Three proposed lower bounds for three attracting masses, 1, 3 and 5

In the 3D continuum (ħ = 1), three particles with masses 1, 3 and 5 have
H = p₁²/2 + p₂²/6 + p₃²/10 − 3/r₁₂ − 3/r₁₃ − 5/r₂₃.
E is the bottom of the spectrum at zero total momentum.
Test these claims.
(a) The local energy of exp(−9r₁₂/8 − 5r₁₃/4 − 75r₂₃/16) is at least its value for a large triangle, where the 1/r terms vanish and no cosine exceeds 1: E ≥ (−27/8 − 15/4 − 375/16 − 45/8 − 225/32 − 75/16)/4.
(b) Replace each −g/r by its tangent in r², −3g/(2d) + gr²/(2d³), with g/d³ = 10mᵢmⱼ. All six modes then have frequency √90, so E ≥ 3√90 − 1.5·(270^(1/3) + 450^(1/3) + 3750^(1/3)).
(c) The local energy of exp(−9r₁₂/4 − 5r₁₃/2 − 75r₂₃/8) is −489/16 − (45/8)·cos θ₁ − (225/32)·cos θ₂ − (75/16)·cos θ₃, with θᵢ the angle at i. A triangle's cosines sum to at most 3/2, at 60°, so E ≥ −489/16 − (45/8 + 225/32 + 75/16)/2.

Final and intermediate bounds are rounded outwards (lower ones down, upper ones up) unless marked otherwise, with their coefficients rounded in the safe direction. The gap comes from the printed bounds.

1. A trial state. Any state's mean energy bounds E from above. Put r₁₂ = x + y, r₁₃ = x + z, r₂₃ = y + z, with volume r₁₂r₁₃r₂₃ dx dy dz. For the weight exp(−αx − βy − γz), let Π = αβγ. In units of 1/Π³, the overlap (the integral of 1) is 2(α + β + γ)(αβ + αγ + βγ) − 4Π, and the integral of 1/r₁₂ is 2α²β² + (α + β + γ)Π. By parts, ψ = e^(−F) has ⟨p²⟩ = ⟨∇²F⟩/2. Take ψ = exp(−r₁₂/2 − r₁₃/2 − 2r₂₃).
ψ² has (α, β, γ) = (2, 5, 5), Π = 50 and overlap 2·12·45 − 4·50 = 880. 1/r₁₂ gives 2·10² + 600 = 800, 1/r₁₃ gives 2·10² + 600 = 800 and 1/r₂₃ gives 2·25² + 600 = 1850.
Then p₁² gives (1/2)·800 + (1/2)·800 = 800, p₂² gives (1/2)·800 + 2·1850 = 4100 and p₃² gives (1/2)·800 + 2·1850 = 4100. The kinetic energy is (1/2)·800 + (1/6)·4100 + 0.1·4100 = 4480/3 and the net attraction is 3·800 + 3·800 + 5·1850 = 14050.
Multiplying the exponents by λ gives ⟨H⟩ ≤ 1.6970λ² − 15.965λ. At λ ≈ 4.704, E ≤ −15.965²/(4·1.6970) ≤ −37.54.

2. A bound that holds. Each of these momenta is conjugate to its pair's separation, and is squared using p₁ + p₂ + p₃ = 0:
k₁₂ = 7p₁/8 − p₂/8, k₁₂² = 7p₁²/8 + p₂²/8 − 7p₃²/64
k₁₃ = 0.9p₁ − p₃/10, k₁₃² = 0.9p₁² − 0.09p₂² + p₃²/10
k₂₃ = 0.6p₂ − 0.4p₃, k₂₃² = −0.24p₁² + 0.6p₂² + 0.4p₃²
The kinetic energy is at least 0.318k₁₂² + 0.315k₁₃² + 0.258k₂₃², term by term:
p₁²: (7/8)·0.318 + 0.9·0.315 − 0.24·0.258 ≤ 1/2
p₂²: (1/8)·0.318 − 0.09·0.315 + 0.6·0.258 ≤ 1/6
p₃²: −(7/64)·0.318 + 0.1·0.315 + 0.4·0.258 ≤ 0.1
As ak² − g/r ≥ −g²/(4a), E ≥ −(9/0.318 + 9/0.315 + 25/0.258)/4 ≥ −38.45.

3. The claims.
(a) comes to −11.98 (rounded down), and is false: the trial state lies at least 25.56 below it. Those exponents are half the cusp values, so −3/(2r₁₂) − 3/(2r₁₃) − 5/(2r₂₃) is left over and the local energy has no lower bound.
(b) comes to −16.04 (rounded down), and is false: the trial state lies at least 21.5 below it. −1/r is concave in r², so its tangents lie above it, and the number is an upper bound.
(c) comes to −39.23 (rounded up). That's true, as E ≥ −38.45, but the argument fails. With unequal weights the equilateral triangle isn't the worst: the cosine terms reach ((225/32)·(45/8)/(75/16) + (225/32)·(75/16)/(45/8) + (45/8)·(75/16)/(225/32))/2 ≈ 9.023, not 8.672.

Result: −38.45 ≤ E ≤ −37.54. The gap is 2.4% of the trial state's total binding, 37.54.